Consistent marginals for the spin-(½, 3/2) XXZ chain with single-ion anisotropy

Each cell n ∈ ℤ has spins aₙ and bₙ of lengths ½ and 3/2 (ħ = 1), and

H = Σₙ [aˣₙbˣₙ + aʸₙbʸₙ + bˣₙaˣₙ₊₁ + bʸₙaʸₙ₊₁ + 0.25 (aᶻₙbᶻₙ + bᶻₙaᶻₙ₊₁) + 2 (bᶻₙ)²].

Bound the ground-state energy per cell, e, by requiring a cluster's density matrix to look translation invariant.

Gaps and percentages come from the printed, rounded numbers, unless stated otherwise.

On the consecutive sites b₁, a₂, b₂, a₃, b₃ (written b₁…b₃), sharing each term equally among its copies gives

K = (1/2) (aˣ₂bˣ₂ + aʸ₂bʸ₂ + aˣ₃bˣ₃ + aʸ₃bʸ₃ + bˣ₁aˣ₂ + bʸ₁aʸ₂ + bˣ₂aˣ₃ + bʸ₂aʸ₃) + (1/8) (aᶻ₂bᶻ₂ + aᶻ₃bᶻ₃ + bᶻ₁aᶻ₂ + bᶻ₂aᶻ₃) + (2/3) [(bᶻ₁)² + (bᶻ₂)² + (bᶻ₃)²],

whose translates add up to H. The lowest sectors of K begin at −1.0435 for total Sᶻ = ±½ (46 states), −0.665 for ±3/2 (38) and 0.064 for ±5/2 (25). So e ≥ −1.0435 (bounds are verified and rounded outwards). Averaged over translations, the true state has the same reduced density matrix (marginal) on b₁a₂b₂ and b₂a₃b₃, and minimizing ⟨K⟩ under that condition raises the bound to −1.0112. To see what matters, each row below requires one more operator to have the same mean on all its copies in the cluster. Each was picked for its gain and simplicity, from up to 13 tried at that step.

operator | copies' means in the previous optimal density matrix | e ≥ | part of the full gain so far | lost if only this row is dropped (from unrounded values)
(bᶻₙ)² | 0.270, 0.321, 0.270 | −1.0320 | 36% | 77%
aˣₙbˣₙ + aʸₙbʸₙ | −0.70, −0.84 | −1.0159 | 85% | 14%
bˣₙaˣₙ₊₁ + bʸₙaʸₙ₊₁ | −0.802, −0.745 | −1.0114 | 99% | 14%

The multipliers of these conditions add terms that cancel between translates. Rounded, they give the certificate

K′ = 0.65 (aˣ₂bˣ₂ + aʸ₂bʸ₂) + 0.35 (aˣ₃bˣ₃ + aʸ₃bʸ₃) + 0.35 (bˣ₁aˣ₂ + bʸ₁aʸ₂) + 0.65 (bˣ₂aˣ₃ + bʸ₂aʸ₃) + 0.125 aᶻ₂bᶻ₂ + 0.125 aᶻ₃bᶻ₃ + 0.125 bᶻ₁aᶻ₂ + 0.125 bᶻ₂aᶻ₃ + 0.3 (bᶻ₁)² + 1.4 (bᶻ₂)² + 0.3 (bᶻ₃)².

The lowest sectors of K′ begin at −1.0114 for total Sᶻ = ±½, −0.757 for ±3/2 and −0.178 for ±5/2. So e ≥ −1.0114. The full −1.0112 uses all the conditions, in a separate certificate.

On a₁…a₄, equal shares give −1.0294, and equal marginals on a₁…a₃ and a₂…a₄ give −0.9869.

operator | copies' means in the previous optimal density matrix | e ≥ | part of the full gain so far | lost if only this row is dropped (from unrounded values)
aˣₙbˣₙ + aʸₙbʸₙ | −0.90, −0.76, −0.68 | −1.0088 | 48% | 41%
bˣₙaˣₙ₊₁ + bʸₙaʸₙ₊₁ | −0.73, −0.72, −0.87 | −0.9932 | 85% | 41%
(bᶻₙ)² | 0.284, 0.314, 0.284 | −0.9877 | 98% | 13%

Rounded, the multipliers of these conditions give

K″ = 0.1 (aˣ₁bˣ₁ + aʸ₁bʸ₁) + 0.5 (aˣ₂bˣ₂ + aʸ₂bʸ₂) + 0.4 (aˣ₃bˣ₃ + aʸ₃bʸ₃) + 0.4 (bˣ₁aˣ₂ + bʸ₁aʸ₂) + 0.5 (bˣ₂aˣ₃ + bʸ₂aʸ₃) + 0.1 (bˣ₃aˣ₄ + bʸ₃aʸ₄) + 0.1 aᶻ₁bᶻ₁ + 0.05 aᶻ₂bᶻ₂ + 0.1 aᶻ₃bᶻ₃ + 0.1 bᶻ₁aᶻ₂ + 0.05 bᶻ₂aᶻ₃ + 0.1 bᶻ₃aᶻ₄ + 0.5 (bᶻ₁)² + (bᶻ₂)² + 0.5 (bᶻ₃)².

The lowest sectors of K″ begin at −0.98892 for total Sᶻ = ±½, −0.867 for ±3/2 and −0.505 for ±5/2. So e ≥ −0.9890. The last row's −0.9877 uses the multipliers before rounding, and the full −0.9869 uses all the conditions, in separate certificates.

Matrix-product states of bond dimension χ give e ≤ −0.920 (χ = 2), −0.945 (χ = 4), −0.950 (χ = 8) and −0.951 (χ = 16 to 32). The best product state found has −0.646, so the correlation energy is about 0.305. The table's three lower bounds impose no condition, equal means for the terms of H, and equal marginals. The gap from the third to −0.951 is given relative to the correlation energy.

best cluster tried of each length | states | no condition | terms of H | marginals | gap | time
b₁a₂b₂ | 32 | −1.091 | −1.091 | −1.091 | 46% | 0.06 s
a₁…b₂ | 64 | −1.121 | −1.091 | −1.091 | 46% | 0.09 s
b₁…b₃ | 256 | −1.0435 | −1.0114 | −1.0112 | 20% | 0.3 s
a₁…b₃ | 512 | −1.053 | −1.0113 | −1.0112 | 20% | 0.5 s
a₁…a₄ | 1024 | −1.0294 | −0.9873 | −0.9869 | 12% | 4 s

Hence −0.9869 ≤ e ≤ −0.951. The lower bound comes from the marginals on a₁…a₄, by a separate certificate that is not printed. On a₁…a₄, operators outside H close 1% of the gap left at −0.9873.

uncertified mean | optimum on 5 spins | on 7 | trial state
aˣₙbˣₙ + aʸₙbʸₙ | −0.768 | −0.760 | −0.744
bˣₙaˣₙ₊₁ + bʸₙaʸₙ₊₁ | −0.768 | −0.760 | −0.744
aᶻₙbᶻₙ | −0.113 | −0.109 | −0.104
bᶻₙaᶻₙ₊₁ | −0.113 | −0.109 | −0.104
(bᶻₙ)² | 0.291 | 0.294 | 0.294

The optimum has entropy 1.00 bits on b₁…b₃ but 1.44 on b₁a₂b₂, a drop that no translation-invariant state can have. On a₁…a₄ the drop is 0.52 bits.

With coefficient g on O = (bᶻₙ)², equal marginals within a₁…b₃ and freshly optimized trial states with χ ≤ 16 give:

g | e ≥ | e ≤ | product state | gap | ⟨O⟩ at the optimum | in the trial state
0.5 | −1.509 | −1.463 | −1.198 | 17% | 0.415 | 0.437
1 | −1.323 | −1.268 | −0.982 | 19% | 0.342 | 0.353
2 | −1.0112 | −0.951 | −0.646 | 20% | 0.291 | 0.294
3 | −0.731 | −0.668 | −0.356 | 20% | 0.273 | 0.274
4 | −0.463 | −0.399 | −0.083 | 20% | 0.265 | 0.265